Particular solutions in a convex pentagon

The vertices are A(0, 0), B(6, 0), C(5, 3), D(1, 2) and E(0, 1), anticlockwise. Enclose the lowest eigenvalues of the continuum −∇² with hard walls.

Bounds are rounded outwards (lower ones down, upper ones up), and the relative error ε is rounded up.

In polar coordinates about a corner, with θ = 0 on the next side and continuous across the polygon, write [ν] = J_ν(1.41r) sin νθ. If ν is a multiple of 180°/angle, this vanishes on both adjacent sides. The sum u of the terms below solves −∇²u = 1.41²u exactly, and is fitted to be small on the walls. Every fit starts from an accurate finite-element estimate of the level.

corner | angle | terms | r, θ at (3.5, 1.5) | value there
A | 90° | 0.79[2] − 0.26[4] | 3.808, 23.2° | −0.1478
B | 71.57° | 0.67[2.515] + 0.75[5.030] | 2.915, 40.6° | 0.2386
C | 94.40° | 1.75[1.907] + 0.46[3.814] + 0.65[5.720] | 2.121, 31.0° | 0.8034
D | 149.04° | 0.34[1.208] − 0.32[2.416] − 0.11[3.623] − 0.27[4.831] | 2.550, 123.7° | 0.1574
E | 135° | 0.27[4/3] − 0.01[4] + 0.02[16/3] | 3.536, 98.1° | −0.0478

side | u at its midpoint, corner by corner | proved bound on its size along the side
AB | −0.0782 + 0.0818 − 0.0138 = −0.0102 | 0.014
BC | −0.0152 − 0.0064 + 0.0212 = −0.0004 | 0.0076
CD | −0.1292 + 0.1409 − 0.0249 = −0.0132 | 0.014
DE | 0.2024 − 0.2378 + 0.0390 = 0.0036 | 0.011
EA | −0.0459 + 0.0777 − 0.0251 = 0.0067 | 0.0082

On the disc of radius 1.05 about (3.5, 1.5), the angular mean of u is 1.004 J₀(1.41r), whose square integrates to 1.004²π×1.05²(J₀² + J₁²), with J₀ = 0.523 and J₁ = 0.555 at the rim. So ‖u‖ ≥ 1.42. Then ε = (wall maximum)√area/‖u‖ ≤ 0.014√13/1.42 ≤ 0.036, and Moler–Payne puts a level between 1.41²/(1 ± ε), in [1.91, 2.07]. It is λ₁, since finite elements prove λ₂ ≥ 3.20. Longer sums, with the wavenumber refitted, give:

terms | relative error ε | lower | upper | time
16 | 0.031 | 1.91 | 2.05 | 0.1 s
24 | 0.0017 | 1.9733 | 1.9801 | 0.2 s
32 | 4.9×10⁻⁵ | 1.97660 | 1.97681 | 0.2 s
40 | 6.9×10⁻⁶ | 1.976692 | 1.976720 | 0.3 s
48 | 1.4×10⁻⁶ | 1.9767033 | 1.9767089 | 0.4 s

With one corner left out and all 32 terms placed at the others, ε is 0.018 without D (ν = 1.208), 0.0041 without E (ν = 4/3), 0.0012 without C (ν = 1.907), 0.00074 without B (ν = 2.515) and 0.00012 without A (ν = 2).

Higher levels are enclosed in the same way, and numbered by finite-element bounds on their neighbours.

level | the one before ≤ | the next ≥ | ε, 48 terms | enclosure
2 | 1.98 | 4.95 | 4.9×10⁻⁶ | 3.223380 to 3.223413
3 | 3.23 | 6.16 | 1.4×10⁻⁵ | 5.00325 to 5.00340
4 | 5.01 | 7.24 | 5.6×10⁻⁶ | 6.253709 to 6.253780